Do 4dσ and 5gσ cross in NaLi¹³⁺?

An electron in ℝ³ has H = −½Δ − 11/r_A − 3/r_B in atomic units, with A and B fixed R apart. In ξ = (r_A+r_B)/R and η = (r_B−r_A)/R, the level 4dσ has axial angular momentum m = 0, one node in ξ and 2 nodes in η, and 5gσ has m = 0, no node in ξ and 4 nodes in η (the names are those of the united atom). Are their energies E(R) ever equal?

Bounds are rounded outwards (lower ones down, upper ones up). The column "apart by at least" and the percentage come from the printed bounds.

4dσ starts from charge 14's 4d as −49/8 − (77/40)R². 2sσ, 3pσ and 4dσ never cross, so at large R they end at −121/8 (n = 2 on A), −121/18 (n = 3 on A) and −121/32 (n = 4 on A), 4dσ with parabolic numbers n₁ = 1, n₂ = 2. There it is about −121/32 − 3/R − 18/(11R²).
5gσ starts from charge 14's 5g as −98/25 − 0.1493R². 1sσ, 2pσ, 3dσ, 4fσ and 5gσ never cross, so at large R they end at −121/2 (n = 1 on A), −121/8 (n = 2 on A), −121/18 (n = 3 on A), −9/2 (n = 1 on B) and −121/32 (n = 4 on A), 5gσ with parabolic numbers n₁ = 0, n₂ = 3. There it is about −121/32 − 3/R − 54/(11R²).
These series put 4dσ lower at small R and 5gσ lower at large R.

With E = −2p²/R², 2r_Ar_B(H−E) is the sum of X = −∂(ξ²−1)∂ + p²(ξ²−1) − 14Rξ on ξ > 1 and Y = −∂(1−η²)∂ + p²(1−η²) − 8Rη on |η| < 1. 4dσ pairs X's second eigenvalue α with Y's third β, and 5gσ the lowest with the fifth. As α + β grows with p and vanishes at the level, a level is above a trial energy exactly when its α + β > 0 there. On Laguerre and Legendre series, X and Y are diagonal plus a sum of squares. Dropping the squares beyond a cut gives exact floors under α and β, and zeroing the coefficients beyond it gives ceilings.
At R = 2 and p = 3.3, 4dσ has α ≤ −16.2 and β ≤ 15.8, so α + β ≤ −0.4; 5gσ has α ≥ −25.9 and β ≥ 26.9, so α + β ≥ 1. So 4dσ < −2(3.3/2)² < 5gσ.
At R = 3 and p = 4.8, 4dσ has α ≥ −22 and β ≥ 23, so α + β ≥ 1; 5gσ has α ≤ −36.5 and β ≤ 35.1, so α + β ≤ −1.4. So 5gσ < −2(4.8/3)² < 4dσ.
Hence they cross between 2 and 3. At 3, cuts at N Laguerre and L Legendre terms give:
N | L | 5gσ | 4dσ | apart by at least | time
3 | 6 | [−8.80, −4.67] | [−6.06, −4.60] | overlap | 6 ms
3 | 8 | [−5.87, −5.35] | [−5.10, −4.87] | 0.25 | 6 ms
3 | 10 | [−5.510, −5.471] | [−4.930, −4.905] | 0.541 | 6 ms
4 | 12 | [−5.477, −5.476] | [−4.910, −4.909] | 0.566 | 6 ms

Bisecting [2, 3], with cuts that enclose each level to 1/30 of their difference before rounding:
R | 4dσ | 5gσ | lower | N, L (each the larger of the two levels')
2.5 | [−5.17, −5.16] | [−5.43, −5.42] | 5gσ | 4, 11
2.2 | [−5.39, −5.38] | [−5.23, −5.21] | 4dσ | 4, 11
2.4 | [−5.24, −5.23] | [−5.38, −5.36] | 5gσ | 4, 11
2.3 | [−5.3041, −5.3039] | [−5.3022, −5.3020] | 4dσ | 4, 12
2.35 | [−5.268, −5.267] | [−5.340, −5.337] | 5gσ | 4, 11
2.32 | [−5.290, −5.289] | [−5.318, −5.316] | 5gσ | 4, 11
2.31 | [−5.297, −5.296] | [−5.310, −5.309] | 5gσ | 4, 11
2.305 | [−5.3003, −5.3002] | [−5.3059, −5.3058] | 5gσ | 4, 12
A crossing lies in [2.3, 2.305], a range of 0.22%. The product RE falls as R grows, by the virial theorem, so the energy there is between 2.305×(−5.3003)/2.3 ≥ −5.312 and 2.3×(−5.3039)/2.305 ≤ −5.292, using long cuts for 4dσ's floor at 2.305 and its ceiling at 2.3.

There, uncertified, 4dσ has kinetic energy 3.57, ⟨ξ⟩ = 1.48 and ⟨η⟩ = 0.06 in its eigenfunctions of X and Y, and 5gσ has 7.04, 1.24 and −0.19, so the slopes differ by 3.47/2.30 ≈ 1.5. Both have m = 0, yet the non-crossing rule fails, because α is a further conserved quantity: about −18.0 for 4dσ and −29.0 for 5gσ.

Since RE falls, on a stretch [x, y] the difference 4dσ − 5gσ is at least (y × 4dσ's floor at y − x × 5gσ's ceiling at x)/y:
on [5.79, 6], (5.79×4.51 − 6×4.32)/6 ≥ 0.0321;
on [5.56, 5.79], (5.56×4.55 − 5.79×4.34)/5.79 ≥ 0.0292;
on [5.31, 5.56], (5.31×4.61 − 5.56×4.37)/5.56 ≥ 0.0327;
on [5.03, 5.31], (5.03×4.68 − 5.31×4.4)/5.31 ≥ 0.0332;
on [4.71, 5.03], (4.71×4.78 − 5.03×4.43)/5.03 ≥ 0.0459;
on [4.34, 4.71], (4.34×4.92 − 4.71×4.48)/4.71 ≥ 0.0535;
on [3.91, 4.34], (3.91×5.12 − 4.34×4.54)/4.34 ≥ 0.0727;
on [3, 3.03], (3×5.47 − 3.03×4.9)/3.03 ≥ 0.515.
With 2 more such stretches, not shown, that excludes a crossing from 3 to 6.